Bosons with attraction between neighbours on the comb at filling 1/2

Each site of the infinite comb (a backbone of A sites, each with one B site hanging from it) holds any number of bosons, n = b†b. An A site (1/2 of all) has 2 backbone bonds and 1 tooth bond, and a B site has 1 tooth bond.
H = −Σ_backbone K_ij − ½ Σ_tooth K_ij − (1/8) Σ_backbone n_i n_j − (1/16) Σ_tooth n_i n_j + Σ u_i, with K_ij = b_i†b_j + h.c. and u = n(n − 1).
Bound e, the lowest energy per site at mean density ⟨n⟩ = 1/2.

Bounds and percentage ranges are rounded outwards (lower ends down, upper ends up). Gaps and other percentages come from the printed numbers.

Anderson's bound writes H as a sum of overlapping cluster Hamiltonians h, each at least its lowest level. A chemical potential handles the density: replacing u by v = u + 1.1n shifts e by 0.55. Each h conserves N = Σ n, so small N can be diagonalized (levels at or near the minimum are rounded down, to certified floors). For the tail of large N, h is bounded by a sum of one-site floors, since ±K_ij ≤ n_i + n_j, and 2n_i n_j ≤ n_i² + n_j².
A backbone bond has h = −K₁₂ − (1/8)n₁n₂ + 0.4(v₁ + v₂). On |1, 1⟩, |2, 0⟩ (symmetrized) it is [0.755, −2; −2, 1.68]. For N = 0…4 the lowest levels are 0, −0.56, −0.8353, −0.795, −0.432. For whole n the floor is 0.3375n² − 0.96n ≥ 0.7n − 1.97 on each end, so h ≥ 0.7N − 3.94, which is at least −0.44 from N = 5 on.
A tooth bond, from A to B, has h = −½K₁₂ − (1/16)n₁n₂ + 0.2v₁ + v₂. On |0, 2⟩, |1, 1⟩, |2, 0⟩ it is [4.2, −½√2, 0; −½√2, 1.2575, −½√2; 0, −½√2, 0.84]. For N = 0…2 the lowest levels are 0, −0.0061, 0.263. For whole n the floor is 0.16875n² − 0.48n ≥ 0.6n − 1.72125 on A and 0.96875n² − 0.4n ≥ 0.6n − 0.03125 on B, so h ≥ 0.6N − 1.7525, which is at least 0.0475 from N = 3 on.
So e ≥ −0.55 + 1/2 × (−0.8353) + 1/2 × (−0.0061) ≥ −0.971.

For the star of bonds around an A site, let h be 0.62u + 0.61n at the centre, plus the mean of 0.38u + 0.67n − K − 0.125n n_centre over its 2 backbone neighbours, plus u + 1.28n − 0.5K − 0.0625n n_centre for its tooth neighbour. For N = 0…7 the lowest levels are 0, −0.315, −0.4548, −0.453, −0.314, −0.038, 0.371, 0.912. For whole n the floor is 0.52625n² − 1.51n ≥ 0.6n − 2.115 on the centre, 0.15875n² − 0.355n ≥ 0.6n − 1.43625 on each of 2 tips and 0.96875n² − 0.22n ≥ 0.6n on one tip, so h ≥ 0.6N − 4.9875, which is at least −0.1875 from N = 8 on. The stars add up to H with u replaced by u + 1.28n, so e ≥ −0.64 + 1/2 × (−0.4548) ≥ −0.868.

Trial states bound e from above. The best Gutzwiller product of one-site states that was found has probabilities P(0), P(1), … ≈ 0.339, 0.486, 0.156, 0.018, 0.001, <0.001, … with |⟨b⟩| = 0.90 on A, and 0.860, 0.137, 0.003, <0.001, … with |⟨b⟩| = 0.37 on B. From its unrounded amplitudes, on-site energy 0.22, neighbours' interaction −0.05 and hopping −0.97 give e ≤ −0.800. Products of clusters of 2 and 1 sites, holding 1/2 of the backbone bonds, give −0.806. Matrix-product states of bond dimension 2, 4, 8 and 12 give −0.825, −0.828, −0.829 and −0.829.

In the table, a cluster's bonds first have equal weights within a class, each with its share of its ends. Then each u, n, K_ij and n_i n_j gets its own weight. The chemical potential is optimized for every entry. Sectors up to the listed N (lower for a row's smaller clusters) are certified one by one, on symmetric states, which hold the lowest level by Perron–Frobenius. A double star is a bond and every bond that touches it. An asterisk means that the tail's floor is reached, so a higher N could do better. Gaps from the reweighted bounds to −0.829 are relative to T = 0.980, the size of the hopping energy in the matrix-product state.
clusters | sites | N ≤ | states in the largest sector | e ≥ (equal) | e ≥ (reweighted) | gap | seconds
bonds | 2, 2 | 24 | 25 | −0.970 | −0.913* | 8.6% | 0.2
stars | 4 | 10 | 161 | −0.874 | −0.867 | 3.9% | 0.2
sections 2 sites long | 4 | 10 | 146 | −0.904 | −0.904 | 7.7% | 0.09
sections 3 sites long | 6 | 15 | 7872 | −0.868 | −0.867 | 3.9% | 1
double stars | 6, 4 | 23 | 49140 | −0.865 | −0.852* | 2.3% | 18

For the double stars, leaving the weights of n, of u or of the bonds unoptimized gives −0.854, −0.857 or −0.859. With all weights free, also making equivalent sites agree on every P(n) up to n = 4 adds nothing visible. Thus −0.852 ≤ e ≤ −0.829, and the Gutzwiller bound is too high by 2.9% to 5.4% of T.

With the hopping scaled by s, using reweighted sections 3 sites long:
s | e ≥ | Gutzwiller e ≤ | its largest |⟨b⟩|
1/4 | −0.179 | −0.155 | 0.68
1/2 | −0.385 | −0.341 | 0.81
3/4 | −0.620 | −0.562 | 0.86
5/4 | −1.120 | −1.046 | 0.91
3/2 | −1.376 | −1.297 | 0.93
2 | −1.895 | −1.807 | 0.94
As e is concave in s, the true hopping energy at s = 1 is at least (−1.895 + 0.829)/1 = −1.066 and at most (−0.829 + 0.385)/0.5 = −0.888.